When does a Dirac level dive? Critical couplings of the softened Coulomb field (r + 0.02)/(r² + 0.02r + 0.0004)

In the continuum in three dimensions (ħ = c = 1, unit mass), the radial Dirac equations are G′ + κG/r = (1 + E − V)F and F′ − κF/r = (1 − E + V)G. Here V = −ζf, with f = (r + 0.02)/(r² + 0.02r + 0.0004). For κ = −1, 1 and −2, bound the ζ at which the lowest level reaches the lower continuum, E = −1. Errors are relative to that ζ.

Bounds are rounded outwards (lower ones down, upper ones up). Errors come from the printed numbers.

At E = −1, eliminating F leaves the form ∫[(G′ + κG/r)²/(ζf) + (2 − ζf)G²] dr, which is positive until the level dives. Completing the square with any y(r) gives ζ ≥ inf L, where L = (2 + y′ − 2κy/r)/((1 + y²)f). Setting the form to zero for a trial G, with averages in G², gives ζ ≤ (1 + √(1 + PK))/P, with P = ⟨f⟩ and K = ⟨(G′/G + κ/r)²/f⟩. From a simple start, and with coefficients from convex optimization, each step adds the term that does best and can be rounded and proved in interval arithmetic, with near ties going to the shorter formula. A few of the others, picked by rank, are compared with it, using unrounded and uncertified optima. The tables give L at a few radii, the lower bound's error, and the time to round and prove it. Errors are measured from the middle of a validated node count's interval.

Take κ = −1.
1. With y = 0.9, L = (2 + 1.8/r)/(1.81f) ≥ 1.13, tightest at r ≈ 0.081.
2. Adding ln(1 + 100r) removes 92% of the error. That gain would be 94% as large with r/(0.1 + r) and 52% with √r. The constant drops out. With y = 0.37 ln(1 + 100r), y′ + 2y/r = 0.74 ln(1 + 100r)/r + 37/(1 + 100r) and L ≥ 1.335, tightest at r ≈ 0.14.
3. Adding r/√(0.000025 + r²) removes 57% of the error. That gain would be 92% as large with r/(0.005 + r) and 24% with r/(0.000025 + r²). With y = 0.395 ln(1 + 100r) − 0.074r/√(0.000025 + r²), y′ + 2y/r = 0.79(ln(1 + 100r)/r + 50/(1 + 100r)) − 14.8(3 + 80000r²)/(1 + 40000r²)^(3/2) and L ≥ 1.3455, tightest at r ≈ 0.24.
4. Adding e^(−10r) removes 56% of the error. That gain would be 94% as large with r e^(−5r) and 2.4% with r/(0.02 + r). With y = 0.444 ln(1 + 100r) − 0.236r/√(0.000025 + r²) + 0.1252e^(−10r), y′ + 2y/r = 0.888(ln(1 + 100r)/r + 50/(1 + 100r)) − 47.2(3 + 80000r²)/(1 + 40000r²)^(3/2) + 0.2504(1/r − 5)e^(−10r) and L ≥ 1.3499, tightest at r ≈ 0.0068 and 0.18.
A node count gives 1.35339 < ζ < 1.35340.
step | L(0.01) | L(0.043) | L(0.11) | L(0.29) | L(0.9) | error | time
1 | 2.35 | 1.20 | 1.15 | 1.32 | 1.99 | 17% | 10 ms
2 | 1.572 | 1.347 | 1.336 | 1.343 | 1.455 | 1.4% | 30 ms
3 | 1.3857 | 1.3472 | 1.3512 | 1.3464 | 1.4321 | 0.58% | 80 ms
4 | 1.3596 | 1.3506 | 1.3501 | 1.3506 | 1.4012 | 0.26% | 0.2 s
G = r e^(−10r) has P ≈ 9.05818 and K = ⟨10²/f⟩ ≈ 15.3071, so ζ ≤ 1.416 (4.6%). G = r^(3/2) e^(−10r^(1/3)) has P ≈ 7.15391 and K = ⟨(0.5/r − 10/(3r^(2/3)))²/f⟩ ≈ 10.4591, so ζ ≤ 1.3570 (0.27%).

Take κ = 1.
1. With y = −0.9, L = (2 + 1.8/r)/(1.81f) ≥ 1.13, tightest at r ≈ 0.082.
2. Adding 1/√r removes 85% of the error. That gain would be 90% as large with 1/(0.05 + r). With y = 0.2 − 0.326/√r, y′ − 2y/r = −0.4/r + 0.815/r^(3/2) and L ≥ 1.436, tightest at r ≈ 0.038 and 0.20.
3. Adding e^(−20r) removes 55% of the error. That gain would be 99% as large with r/(0.04 + r²). With y = 0.54 − 0.455/√r + 0.66e^(−20r), y′ − 2y/r = −1.08/r + 1.1375/r^(3/2) − 1.32(1/r + 10)e^(−20r) and L ≥ 1.465, tightest at r ≈ 0.040 and 0.34.
A node count gives 1.48882 < ζ < 1.48883.
step | L(0.01) | L(0.035) | L(0.087) | L(0.22) | L(0.7) | error | time
1 | 2.35 | 1.25 | 1.14 | 1.25 | 1.77 | 24% | 20 ms
2 | 1.749 | 1.439 | 1.454 | 1.439 | 1.907 | 3.5% | 60 ms
3 | 1.633 | 1.466 | 1.470 | 1.482 | 1.681 | 1.6% | 0.2 s
G = r² e^(−15r) has P ≈ 7.22103 and K = ⟨(3/r − 15)²/f⟩ ≈ 16.2608, so ζ ≤ 1.65 (11%). G = r^(5/2) e^(−15r^(1/3)) has P ≈ 6.25434 and K = ⟨(3.5/r − 5/r^(2/3))²/f⟩ ≈ 11.0348, so ζ ≤ 1.4978 (0.60%).

Take κ = −2.
1. With y = 0.9, L = (2 + 3.6/r)/(1.81f) ≥ 2.16, tightest at r ≈ 0.10.
2. Adding ln(1 + 50r) removes 93% of the error. That gain would be 96% as large with r/(0.1 + r). With y = 0.22 + 0.365 ln(1 + 50r), y′ + 4y/r = 0.88/r + 1.46 ln(1 + 50r)/r + 18.25/(1 + 50r) and L ≥ 2.338, tightest at r ≈ 0.067 and 0.37.
3. Adding r/(0.2 + r) removes 70% of the error. That gain would be 99.5% as large with e^(−5r). With y = 0.05 + 0.64 ln(1 + 50r) − 0.995r/(0.2 + r), y′ + 4y/r = 0.2/r + 2.56 ln(1 + 50r)/r + 32/(1 + 50r) − 24.875(1 + 4r)/(1 + 5r)² and L ≥ 2.3478, tightest at r ≈ 0.087.
A node count gives 2.35193 < ζ < 2.35194.
step | L(0.02) | L(0.061) | L(0.13) | L(0.29) | L(0.8) | error | time
1 | 3.02 | 2.22 | 2.18 | 2.32 | 2.87 | 8.2% | 10 ms
2 | 2.592 | 2.339 | 2.346 | 2.341 | 2.373 | 0.59% | 90 ms
3 | 2.4392 | 2.3487 | 2.3484 | 2.3518 | 2.3484 | 0.18% | 0.2 s
G = r² e^(−17r) has P ≈ 8.11476 and K = ⟨17²/f⟩ ≈ 43.3109, so ζ ≤ 2.437 (3.6%). G = r^(5/2) e^(−15r^(1/3)) has P ≈ 6.25434 and K = ⟨(0.5/r − 5/r^(2/3))²/f⟩ ≈ 30.0146, so ζ ≤ 2.3564 (0.19%).

The local and trial bounds alone prove that κ = −1 dives before κ = 1, and prove that κ = 1 dives before κ = −2. With ζ = Z/137, they put the critical charge for κ = −1 between 184.9 and 186.0.